Entropy of a five-state model with exclusions on the square lattice

Each site of the infinite square lattice is in one of the states a, b, c, d, e. Nearest neighbours may not form the pairs ae, bd, cc, ce, de or ee, in either order. All allowed configurations have weight 1. Bound κ = lim Z^(1/N), where Z sums these weights on a rectangle of N sites with free boundaries. The entropy per site is ln κ.

Bounds are rounded outwards (lower ones down, upper ones up), and the gaps between them come from the printed numbers.

Let λₙ and μₙ be the growth factors of Z per row on an open strip and on a cylinder, with rows of n sites. Building Z column by column instead uses a matrix S that is symmetric, because the weights are mirror symmetric. Rayleigh's principle for S, with half of a strip as trial vector, gives κ^(n−m) ≥ λₙ/λₘ for odd m < n, and tr Sⁿ gives κⁿ ≤ μₙ for even n (Calkin–Wilf).

Each growth factor is the top eigenvalue of a transfer matrix T. Rows equivalent under spatial symmetry form one class. Entry (i, j) sums the weights of all rows of class j that can follow one of class i. Rows that are forbidden, or that nothing can follow, are left out.

Strip of 1, on a, b, c, d, e: T = [1 1 1 1 0; 1 1 1 0 1; 1 1 0 1 0; 1 0 1 1 0; 0 1 0 0 0] has the characteristic factor x⁴ − 3x³ − 3x² + 5x + 3, so λ₁ ≈ 3.3717.
Strip of 2, on aa, ab, ac, ad, bb, bc, be, cd, dd: T = [1 2 2 2 1 2 0 2 1; 1 2 2 1 1 2 1 1 0; 1 2 1 2 1 1 0 1 1; 1 1 2 2 0 1 0 2 1; 1 2 2 0 1 2 2 0 0; 1 2 1 1 1 1 1 1 0; 0 1 0 0 1 1 1 0 0; 1 1 1 2 0 1 0 1 1; 1 0 2 2 0 0 0 2 1] maps (32, 26, 25, 25, 22, 21, 8, 20, 20) to (308, 251, 242, 239, 214, 205, 77, 194, 192), so 239/25 ≤ λ₂ ≤ 205/21. Numerically, λ₂ ≈ 9.6580. Closing it changes nothing, so μ₂ = λ₂.
Cylinder of 3, on aaa, aab, aac, aad, abb, abc, acd, add, bbb, bbc, bbe, cdd, ddd: T = [1 3 3 3 3 6 6 3 1 3 0 3 1; 1 3 3 2 3 6 4 1 1 3 1 1 0; 1 3 2 3 3 4 4 3 1 2 0 2 1; 1 2 3 3 1 4 6 3 0 1 0 3 1; 1 3 3 1 3 6 2 0 1 3 2 0 0; 1 3 2 2 3 4 3 1 1 2 1 1 0; 1 2 2 3 1 3 4 3 0 1 0 2 1; 1 1 3 3 0 2 6 3 0 0 0 3 1; 1 3 3 0 3 6 0 0 1 3 3 0 0; 1 3 2 1 3 4 2 0 1 2 2 0 0; 0 1 0 0 2 2 0 0 1 2 2 0 0; 1 1 2 3 0 2 4 3 0 0 0 2 1; 1 0 3 3 0 0 6 3 0 0 0 3 1] maps (51, 41, 42, 40, 35, 34, 33, 33, 31, 29, 12, 28, 29) to (1257, 1012, 1024, 989, 857, 840, 819, 816, 763, 718, 292, 680, 707), so 680/28 ≤ μ₃ ≤ 819/33. Numerically, μ₃ ≈ 24.634.

Each eigenvalue lies between a Rayleigh quotient and the largest ratio (Tv)ᵢ/vᵢ of a positive vector (Collatz–Wielandt), and what follows uses those enclosures unrounded, or the exact values. The table takes the best m, and gives the least gap so far in ln κ over the entropy, Δ ≈ 1.07 per site. The times at n = 3 and 5 include finding μₙ.
n | m | κ ≥ | κ ≤ | gap/Δ | time
2 | 1 | 2.8644 | 3.1078 | 7.6% | <0.01 s
3 | 1 | 2.8855 | – | 6.9% | 0.01 s
4 | 3 | 2.9085 | 2.9202 | 0.38% | 0.02 s
5 | 3 | 2.9087 | – | 0.37% | 0.08 s
6 | 5 | 2.9089 | 2.9101 | 0.039% | 0.6 s
7 | 5 | 2.9089 | – | 0.039% | 0.6 s
8 | 7 | 2.90893 | 2.90907 | 0.0045% | 21 s

Altogether 1.067785 ≤ ln κ ≤ 1.067834. With activities exp(∓0.02) for state a, μ₈ gives κ ≤ 2.88416 and κ ≤ 2.93444. By convexity, with κ ≥ 2.90893, its share ρ of the sites obeys 0.4275 ≤ ρ ≤ 0.4366.